Bounds on the lowest ²Σ⁺ and ⁴Σ⁺ levels of LiH₃³⁺ (line with spacings R, 3R/2 and R, R = 1.5 bohr)

Three electrons move in the continuum around fixed nuclei: H(1), Li, H(2) and H(3) lie on a line in that order, with spacings R, 3R/2 and R, where R = 1.5. In atomic units Ĥ = h₁ + h₂ + h₃ + 1/r₁₂ + 1/r₁₃ + 1/r₂₃, with h = −∇²/2 − 1/r_H(1) − 3/r_Li − 1/r_H(2) − 1/r_H(3). Energies omit the nuclear repulsion, 1/1.5 + 3/1.5 + 3/2.25 + 1/3.75 + 3/3.75 + 1/5.25 ≈ 5.257. The point group is C∞v, of whose rotations about the z axis only multiples of 45° are used to sort the states. In each of the sectors ²Σ⁺ (totally symmetric) and ⁴Σ⁺, the levels are E₀ ≤ E₁ ≤ …, with each multiplet counted once. Enclose E₀.

Bounds are rounded outwards (lower ones and ρ down, upper ones up). Percentage gaps come from the printed numbers.

The simplest bound unites the centres. With the hydrogen-like g_A = −∇²/2 − 6/r_A, h = (1/6)g_H(1) + (1/2)g_Li + (1/6)g_H(2) + (1/6)g_H(3), so dropping the repulsion and filling each g's shells gives at least −40.5 for doublets (1s² 2s) and −27 for quartets (1s 2s 2p). The states of h below −1.1 are counted by the eigenvalues above 1 of its Birman–Schwinger kernel. Expanding that in 1540 Sturmians, with a bound on the rest, shows that eigenvalue number 19 is at most 0.956, so there are only 18: 8×σ + 4×π + δ. Gaussian orbitals |i⟩ approximate those, and 7×σ + 3×π + δ more allow for correlation. Bounds on their residuals prove h ≥ Σ eᵢ|i⟩⟨i| − 1.1(1 − P), where P projects on all 33. These are the main ones used below, with their radius about the centre of charge, their mean inverse distance from each kind of centre (which shows where they sit) and their e:

orbital | √⟨r²⟩ | ⟨1/r_H(1)⟩ | ⟨1/r_Li⟩ | ⟨1/r_H(2)⟩ | ⟨1/r_H(3)⟩ | e
1σ | 0.956 | 0.67 | 3.00 | 0.44 | 0.27 | −5.881
2σ | 1.81 | 0.72 | 0.69 | 0.80 | 0.41 | −2.802
3σ | 2.17 | 0.89 | 0.74 | 0.65 | 0.39 | −2.618
1π | 1.75 | 0.54 | 0.83 | 0.41 | 0.26 | −2.309
4σ | 2.4 | 0.32 | 0.62 | 0.66 | 0.77 | −2.097
5σ | 2.7 | 0.47 | 0.46 | 0.56 | 0.52 | −1.656
1δ | 2.7 | 0.36 | 0.45 | 0.34 | 0.25 | −1.378

Without repulsion a configuration has its bare energy, the sum of its e. Bazley's projection restores part of the repulsion: by Cauchy–Schwarz, 1/r₁₂ is at least the operator that is (Q r₁₂ Q)⁻¹ on a set Q of orbital pairs and 0 elsewhere. One use of it is to split Ĥ into pairs, as half the sum of hᵢ + hⱼ + 2/rᵢⱼ. Each term is then above −7.732 (³Σ⁺) as a triplet and −8.774 (¹Σ⁺) as a singlet. That gives (3/4)(−7.732 − 8.774) ≥ −12.380 for doublets, which have on average 3/2 pairs of each kind, and (3/2)(−7.732) ≥ −11.598 for quartets, whose three pairs are all triplets. With the three projected repulsions kept together, a state with an electron outside P is only known to lie above the other two electrons' bound plus that electron's −1.1. That is a ceiling on the bounds, at −10.174 − 1.1 = −11.274 for doublets and −8.150 − 1.1 = −9.250 for quartets. With all pairs in Q, the sectors with the lowest bounds are:

sector | lowest configuration | bare | configurations | E₀ ≥
²Σ⁺ | (1σ)² 2σ | −5.881 − 5.881 − 2.802 = −14.564 | 2013 | −12.022
²Π | (1σ)² 1π | −5.881 − 5.881 − 2.309 = −14.071 | 2394 | ceiling
²Δ | (1σ)² 1δ | −5.881 − 5.881 − 1.378 = −13.140 | 1391 | ceiling
⁴Σ⁺ | 1σ 2σ 3σ | −5.881 − 2.802 − 2.618 = −11.301 | 827 | −9.879
⁴Π | 1σ 2σ 1π | −5.881 − 2.802 − 2.309 = −10.992 | 1120 | −9.424
⁴Σ⁻ | 1σ (1π)² | −5.881 − 2.309 − 2.309 = −10.499 | 507 | ceiling
⁴Δ | 1σ 2σ 1δ | −5.881 − 2.802 − 1.378 = −10.061 | 625 | ceiling
⁴Φ | 1σ 1π 1δ | −5.881 − 2.309 − 1.378 = −9.568 | 259 | ceiling

The next bare energies in ²Σ⁺ are (1σ)² 3σ at −14.380, (1σ)² 4σ at −13.859 and (1σ)² 5σ at −13.418. The next bare energies in ⁴Σ⁺ are 1σ 2σ 4σ at −10.780, 1σ 3σ 4σ at −10.596 and 1σ 2σ 5σ at −10.339. With Q limited to pairs of the lowest orbitals (37 s in all), the ceiling and the first two levels' bounds are:

orbitals | ²Σ⁺ ceiling | E₀ ≥ | E₁ ≥ | ⁴Σ⁺ ceiling | E₀ ≥ | E₁ ≥
2 | −11.492 | −13.011 | −12.490 | −9.600 | −10.774 | −10.598
3 | −11.465 | −12.463 | −12.205 | −9.291 | −10.277 | −10.045
5 | −11.461 | −12.459 | −12.200 | −9.279 | −10.277 | −10.045
7 | −11.439 | −12.199 | −11.776 | −9.266 | −9.939 | −9.542
12 | −11.437 | −12.194 | −11.764 | −9.261 | −9.924 | −9.429
18 | −11.420 | −12.176 | −11.745 | −9.260 | −9.918 | −9.415
25 | −11.393 | −12.145 | −11.714 | −9.256 | −9.911 | −9.401
33 | −11.274 | −12.022 | −11.559 | −9.250 | −9.879 | −9.378

For a normalized ψ of K symmetrized correlated Gaussians, λ = ⟨Ĥ⟩ is an upper bound and r = (Ĥ − λ)ψ is the residual. If λ < ρ ≤ E₁, then (Ĥ − E₀)(Ĥ − ρ) ≥ 0, which gives Temple's E₀ ≥ λ − ‖r‖²/(ρ − λ). Even with half its kinetic energy, h is certified to stay above −11.9. So with T the electrons' kinetic energy and any s > 0, Ĥ + c ≥ (T + s)/2 for c = 35.7 + s/2. Dividing the product by Ĥ + c discounts the residual's short wavelengths, and gives the weighted bound E₀ ≥ λ − μ(ρ + c)/(ρ − λ) for a certified μ ≥ 2⟨r|(T + s)⁻¹|r⟩. Both norms are rounded up far enough to cover the rounding of λ.

²Σ⁺ has ρ = −11.559, s = 10 and c = 40.7:

K | λ | ‖r‖² | μ | Temple's bound | weighted bound | seconds
4 | −11.737 | 25.9 | 0.178 | −157.3 | −40.878 | 0.3
8 | −11.824 | 14.3 | 0.0786 | −65.8 | −20.468 | 0.6
16 | −11.862 | 12.3 | 0.0328 | −52.5 | −15.017 | 1.4
32 | −11.880 | 8.18 | 0.0133 | −37.4 | −13.088 | 4.0
64 | −11.886 | 4.98 | 0.00428 | −27.2 | −12.268 | 15
128 | −11.8877 | 2.23 | 0.000946 | −18.68 | −11.9716 | 51
256 | −11.8881 | 1.09 | 0.000213 | −15.21 | −11.9070 | 180

In the last row ρ − λ = 0.3291, so the weighted bound subtracts 0.000213·29.141/0.3291 ≤ 0.0189.

⁴Σ⁺ has ρ = −9.378, s = 10 and c = 40.7:

K | λ | ‖r‖² | μ | Temple's bound | weighted bound | seconds
4 | −9.660 | 18.4 | 0.154 | −75.0 | −26.765 | 0.2
8 | −9.769 | 14.3 | 0.104 | −46.4 | −18.101 | 0.4
16 | −9.825 | 10.2 | 0.0510 | −32.7 | −13.399 | 1.3
32 | −9.852 | 7.11 | 0.0206 | −24.9 | −11.214 | 3.8
64 | −9.862 | 4.52 | 0.00684 | −19.21 | −10.305 | 14
128 | −9.865 | 2.28 | 0.00196 | −14.55 | −9.992 | 39
256 | −9.8667 | 1.17 | 0.000412 | −12.27 | −9.8932 | 170

In the last row ρ − λ = 0.4887, so the weighted bound subtracts 0.000412·31.322/0.4887 ≤ 0.0265.

Here are the lower bounds together. In brackets is each one's gap to the best upper bound, relative to the ionization energy (the ion's ground energy, from a separate trial function, less this level's upper bound: −10.044 + 11.888 = 1.844 for ²Σ⁺) and the mean electron repulsion (1.313 for ⁴Σ⁺).

method | ²Σ⁺ | ⁴Σ⁺
united centres | −40.5 (1552%) | −27 (1305%)
bare | −14.564 (145%) | −11.301 (109%)
pairs | −12.380 (27%) | −11.598 (132%)
Bazley, 33 orbitals | −12.022 (7.3%) | −9.879 (0.94%)
Temple | −15.21 (180%) | −12.27 (183%)
weighted | −11.9070 (1.0%) | −9.8932 (2.0%)
E₀ ∈ | [−11.9070, −11.8881] | [−9.879, −9.8667]

⁴Σ⁺ − ²Σ⁺ is in [2.0091, 2.0403], and the first row whose bound on ⁴Σ⁺ proves that order is "bare". Adding at least 5.257 for the centres puts ²Σ⁺ above −6.650, at least 1.072 above separated ground-state Li⁺ + H + H⁺ + H⁺ (at most −(3 − 5/16)² − 1/2 ≤ −7.722, by a screened 1s² trial function). Adding at least 5.257 for the centres puts ⁴Σ⁺ above −4.622, at least 0.878 above separated ground-state Li²⁺ + H + H + H⁺ (−9/2 − 1/2 − 1/2 = −5.5). The lowest doublet is ²Σ⁺, as the same methods give at least −11.274 in every other sector. The lowest quartet is ⁴Σ⁺, as the same methods give ⁴Π ≥ −9.424 and at least −9.250 in every other sector. The last trial functions have these means, which are not bounds (Σ runs over the electrons or their pairs, and equivalent centres are averaged):

state | kinetic energy | r₁₂ | Σ1/rᵢⱼ | Σ1/r_H(1) | Σ1/r_Li | Σ1/r_H(2) | Σ1/r_H(3)
²Σ⁺ | 8.048 | 2.23 | 2.331 | 1.632 | 5.752 | 2.004 | 1.375
⁴Σ⁺ | 6.641 | 2.88 | 1.313 | 2.219 | 4.150 | 1.891 | 1.260